A lower bound from overlapping impurity models for a 12-site piece of the square lattice in the attractive Hubbard model

The sites, with one orbital each, lie on a square grid:

 1   2   3   4   5
 6       7   8   9
10  11  12

The 14 nearest-neighbour bonds are 1–2–3–4–5, 7–8–9, 10–11–12, 1–6, 3–7, 4–8, 5–9, 6–10 and 7–12. The Hamiltonian is H = −t Σ hᵢⱼ + U Σ nᵢ↑nᵢ↓, where hᵢⱼ = Σσ (c†ᵢσ cⱼσ + h.c.) hops along a bond. Here t = 1 and U = −2, so energies are in units of t.

We bound E₀, the lowest energy of this finite lattice model with 10 electrons, by writing H as small impurity models plus free electrons.

Bounds are rounded outwards (lower ones down, upper ones up). Gaps and their percentages come from the printed numbers.

The one-electron levels are ±2.566, ±1.836, ±1.458, ±1.280, ±0.467 and ±0.243, so 10 free electrons close a shell below a gap of 0.224. The best determinant found gives −19.470 and a Lanczos vector of spin 0 over 627,264 determinants gives E₀ ≤ −20.296. The difference, 0.826, serves as the correlation energy.

Let P be the spin-summed density matrix of free electrons at a temperature τ. For τ = 0.5, the best of seven tried for single sites, the chemical potential is −0.43 and the occupations, each rounded from its full value, are 1.97, 1.89, 1.77, 1.69, 1.04, 0.81, 0.41, 0.28, 0.06, 0.04, 0.02 and under 0.01. In P, site i is tied to just one other orbital, its bath fᵢ ∝ Σ Pᵢⱼcⱼ over j ≠ i. Since −2n↑n↓ = −(n − 1)² − (n − 1), we take from H, for each site, the two-orbital piece −(nᵢ − 1)² − vΣσ(c†ᵢσfᵢσ + h.c.) + a(nᵢ − 1) + b(Σσ f†ᵢσfᵢσ − 1), with fᵢ normalized. What remains has no interaction, and the lowest energies of all the parts add up to a lower bound, although the fᵢ overlap. A piece's lowest energy is taken over all electron numbers. Below, fᵢ is row i of 100P, rounded and without its smallest entries, for the first of the equivalent sites; v, a and b are tuned; and the slack is the piece's mean in the symmetry-averaged trial state less its bound.

sites | fᵢ ∝ | v | a | b | energy ≥ | slack
1, 11 | 55c₂ + 54c₆ + 9c₁₀ + 8c₃ − 7c₁₁ − 6c₄ − 5c₁₂ − 4c₇ − 3c₈ + 3c₉ | 0.48 | 0.19 | 0.13 | −1.5869 | 0.089
2, 12 | 55c₁ + 51c₃ − 10c₈ + 9c₆ − 7c₁₀ + 6c₄ − 6c₉ + 5c₇ − 5c₁₁ − 4c₅ − 4c₁₂ | 0.45 | 0.19 | 0.12 | −1.5364 | 0.072
3, 7 | 51c₂ + 43c₄ + 41c₇ − 16c₉ + 8c₁ + 8c₈ − 6c₆ − 5c₁₀ + 5c₁₂ − 4c₁₁ | 0.52 | 0.12 | 0.07 | −1.6567 | 0.109
4, 8 | 46c₅ + 43c₃ + 35c₈ + 13c₉ − 10c₁₂ + 8c₇ − 6c₁ + 6c₂ + 3c₁₀ − 3c₁₁ | 0.38 | 0.23 | 0.18 | −1.4145 | 0.126
5, 9 | 51c₉ + 46c₄ − 16c₇ + 13c₈ − 6c₁₂ − 4c₂ + 3c₁₁ | 0.39 | 0.24 | 0.19 | −1.4310 | 0.083
6, 10 | 54c₁ + 54c₁₀ + 9c₂ + 9c₁₁ − 7c₁₂ − 6c₃ − 5c₇ + 3c₈ | 0.45 | 0.2 | 0.15 | −1.5331 | 0.081

The 12 pieces add up to at least −18.3172. H's one-body matrix less theirs has eigenvalues e = −1.834, −1.078, −0.701, −0.625, −0.468, −0.467, −0.463, −0.430, 0.050, 0.204, 0.529 and 1.263, and the remainder is Σ e(n − 1) over those orbitals, plus (U/2)(10 − 12) = 2. With 10 electrons Σ e(n − 1) is at least −5.393, so E₀ ≥ 2 − 5.393 − 18.3172 = −21.7102. The 12 pieces' slacks add up to 1.120, which is 79% of the 1.4142 between this and the upper bound. The pieces take so much hopping that the gap at the Fermi level shrinks from 0.224 to almost nothing in the remainder.

With P unrounded, τ sets how far the baths reach. A piece can also be a bond with its baths (orthogonalized to it and each other), any one-body terms and tuned shares of U. Each bound is found and verified in about 0.1 s for sites and 0.6 s for bonds, and gaps are shares of the correlation energy.

τ | neighbours' share of Σ Pᵢⱼ², i ≠ j | E₀ ≥ from 12 sites | gap | E₀ ≥ from 14 bonds | gap
0.1 | 83% | −22.032 | 210% | −21.210 | 111%
0.2 | 86% | −21.772 | 179% | −21.141 | 102%
0.3 | 89% | −21.698 | 170% | −21.072 | 94%
0.5 | 93% | −21.693 | 169% | −20.963 | 81%
0.7 | 96% | −21.717 | 172% | −20.921 | 76%
1 | 98% | −21.799 | 182% | −20.931 | 77%
2 | 99.6% | −21.929 | 198% | −21.011 | 87%

At τ = 0.7, the 20 connected triples with their baths (up to six orbitals, 27 s) give E₀ ≥ −20.622, a gap of 39%. Without baths, the bounds and gaps are −25.217 (596%) for sites, −23.662 (408%) for bonds, −22.155 (225%) for triples and −21.378 (131%) for connected sets of four. At best, −20.622 ≤ E₀ ≤ −20.296. At other U, the best of those temperatures give:

U | best determinant | E₀ ≤ | τ | E₀ ≥ from sites | gap | τ | E₀ ≥ from bonds | gap
−0.5 | −16.268 | −16.318 | 0.1 | −16.623 | 610% | 0.1 | −16.463 | 290%
−1 | −17.325 | −17.530 | 0.2 | −18.261 | 357% | 0.1 | −17.876 | 169%
−4 | −25.567 | −27.153 | 1 | −29.111 | 123% | 1 | −27.864 | 45%
−8 | −42.942 | −44.160 | 2 | −45.898 | 143% | 2 | −44.651 | 40%